The best shape of cluster for the Hubbard model on the sawtooth chain at n = 5/3

Spin-½ electrons move on an infinite one-dimensional lattice with sites A and B in each cell. Each cell's bonds, with the far end's cell offset in brackets, are of two types:
  α (base): A–A(1), with t = 1
  β (teeth): A–B, B–A(1), with t = 2
Coordination numbers are 4 for A, and 2 for B.

  H = −Σ_bonds t T_ij + Σ_sites U d_i,

with T_ij = Σ_σ (c†_iσ c_jσ + h.c.), n_i = n_i↑ + n_i↓ and d_i = n_i↑ n_i↓. Here U = 4. There are n = 5/3 electrons per site, or 10/3 per cell, and e is the ground-state energy per site.

Which of these clusters of five sites gives the highest lower bound on e? Sites are named by position, so B1 is site B of cell 1.
  (a) A0 A1 A2 A3 B3
  (b) B0 A1 A2 A3 B3
  (c) A0 B0 A1 A2 A3
  (d) A0 A1 B1 A2 A3
  (e) A0 B0 A1 A2 B2
  (f) A0 A1 B1 A2 B2
  (g) B0 A1 B1 A2 B2
  (h) A0 B0 A1 B1 A2

Bounds are rounded outwards (lower ones down, upper ones up), and a tiny safety margin can shift even round values. Gaps come from the printed numbers.

Averaging a ground state over the lattice's symmetries keeps its energy and gives equivalent terms equal means. So if a cluster operator h has the same total coefficient, for each type of term, as one cell of H − μ Σ n_i, then 2e − (10/3)μ = ⟨h⟩, which is at least the lowest level λ of h over all sectors of particle number and Sᶻ. Each bound has its own best μ, and a cluster's means refer to a mixture of the lowest states of h with the right density. A cell has one α bond and two β bonds, so with the sites numbered as listed, equal weights are:
cluster | bonds | shape | weight of a bond (α, β) | of a site (A, B)
(a) | α 12 23 34, β 45 | path | 1/3, 2 | 1/4, 1
(b) | α 23 34, β 12 45 | path | 1/2, 1 | 1/3, 1/2
(c) | α 13 34 45, β 12 23 | triangle, two dangling sites | 1/3, 1 | 1/4, 1
(d) | α 12 24 45, β 23 34 | triangle, two dangling sites | 1/3, 1 | 1/4, 1
(e) | α 13 34, β 12 23 45 | triangle, two dangling sites | 1/2, 2/3 | 1/3, 1/2
(f) | α 12 24, β 23 34 45 | triangle, two dangling sites | 1/2, 2/3 | 1/3, 1/2
(g) | α 24, β 12 23 34 45 | triangle, two dangling sites | 1, 1/2 | 1/2, 1/3
(h) | α 13 35, β 12 23 34 45 | two triangles | 1/2, 1/2 | 1/3, 1/2

Upper bounds come from trial states. Uncorrelated sites, filled at random so as to minimize just the on-site terms, have energy 8/3. A Hartree–Fock state (local spins up to 0.18, a net spin of 0.17 per site) gives e ≤ 1.6842. A matrix-product state of bond dimension 16 gives e ≤ 1.6842, with Sᶻ = 1/3 per cell. A gap is the distance from a lower bound to 1.6842, relative to the energy 8/3 − 1.6842 ≈ 0.9825 gained over the uncorrelated sites.

Each bound is at its best μ. N lists the particle numbers in one optimal mixture, with uncertified probabilities.
cluster | equal weights | optimized weights | gap | N | seconds
(a) | 0.1900 | 1.0164 | 68% | 8 (0.846), 9 (0.150), others (0.004) | 0.1
(b) | 0.9313 | 1.0227 | 67% | 8 (0.73), 9 (0.27) | 0.1
(c) | 1.0687 | 1.6397 | 4.5% | 8 (0.44), 9 (0.56) | 0.2
(d) | 1.0454 | 1.6433 | 4.2% | 8 (0.45), 9 (0.55) | 0.1
(e) | 1.3177 | 1.6449 | 4.0% | 8 (0.60), 9 (0.40) | 0.2
(f) | 1.2025 | 1.6607 | 2.4% | 7 (0.02), 8 (0.57), 9 (0.41) | 0.3
(g) | 1.4848 | 1.6666 | 1.8% | 8 (0.71), 9 (0.29) | 0.2
(h) | 1.6133 | 1.6666 | 1.8% | 8 (0.62), 9 (0.38) | 0.1

Clusters (g) and (h) tie for best after optimization, while with equal weights (h) is best. Reweighting helps (a) most, by 0.8264.

The weights of (a), at μ = 8.61, round to
  h = −0.06 T_12 − 0.4 T_23 − 0.54 T_34 − 4 T_45 − 0.09 d_1 + 0.89 d_2 + 2.17 d_3 + 1.03 d_4 + 4 d_5 + 0.03 n_1 − 1.2 n_2 − 2.79 n_3 − 4.65 n_4 − 8.61 n_5.
With 0, 1, 2, … electrons the lowest levels are about 0.00, −11.10, −20.41, −23.36, −25.07, −26.08, −26.61, −26.662, −26.668, −26.667, −26.44. The proved minimum gives e ≥ [−26.6676 + 8.61 × 10/3]/2 = 1.0162. A separate certificate, not shown, has less rounded coefficients, and its own minimum over all particle numbers gives 1.0164.

For (g), at μ = 6.727, h is the sum over rows of the coefficient times the average of the operators.
operators | equal share | mean at equal shares (uncertified) | optimized coefficient, rounded
T_ij on β bonds, total −4:
  T_12, T_45 | 1/2 | 0.65 | −0.364
  T_23, T_34 | 1/2 | 0.32 | −3.636
d_i on B, total 4:
  d_1, d_5 | 2/3 | 0.73 | 1.835
  d_3 | 1/3 | 0.71 | 2.165
n_i on B, total −6.727:
  n_1, n_5 | 2/3 | 1.73 | −2.016
  n_3 | 1/3 | 1.71 | −4.711
The terms that leave no choice add −T_24 + 4(d_2 + d_4)/2 − 6.727(n_2 + n_4)/2.
The levels are about 0.00, −7.12, −13.52, −15.47, −16.72, −17.74, −18.66, −18.99, −19.090, −19.090, −18.91. The proved minimum gives e ≥ [−19.0902 + 6.727 × 10/3]/2 ≥ 1.6665. A separate certificate with less rounded coefficients gives 1.6666. Equal weights let ⟨T_12⟩ exceed ⟨T_23⟩ by 0.33, and the optimum brings both to about 0.57.

The gap 0.0176 of (g) splits among the terms of H by the difference of their uncertified means:
term | coefficient per site | mean in the bound | in the best trial state | part of the gap
T_ij on α bonds | −0.5 | −0.28572 | −0.20554 | −0.04009
T_ij on β bonds | −2 | 0.57143 | 0.54266 | 0.05754
d_i on A | 2 | 0.71429 | 0.69894 | −0.03070
d_i on B | 2 | 0.61905 | 0.63439 | 0.03068
These approximate parts add up to 0.01743.

Two shapes can share H, each adding its own λ. Pairing (g) with (a), (b), (c), (d), (e), (f) or (h) gains nothing at this precision.

Result: 1.6666 ≤ e ≤ 1.6842, a gap of 1.8%. The lower bound comes from the separate certificate for cluster (g).

With U tripled, the optimized bounds become (a) 6.3735, (b) 6.3874, (c) 6.9730, (d) 6.9766, (e) 6.9782, (f) 6.9940, (g) 6.9999 and (h) 6.9999, so the lead is unchanged.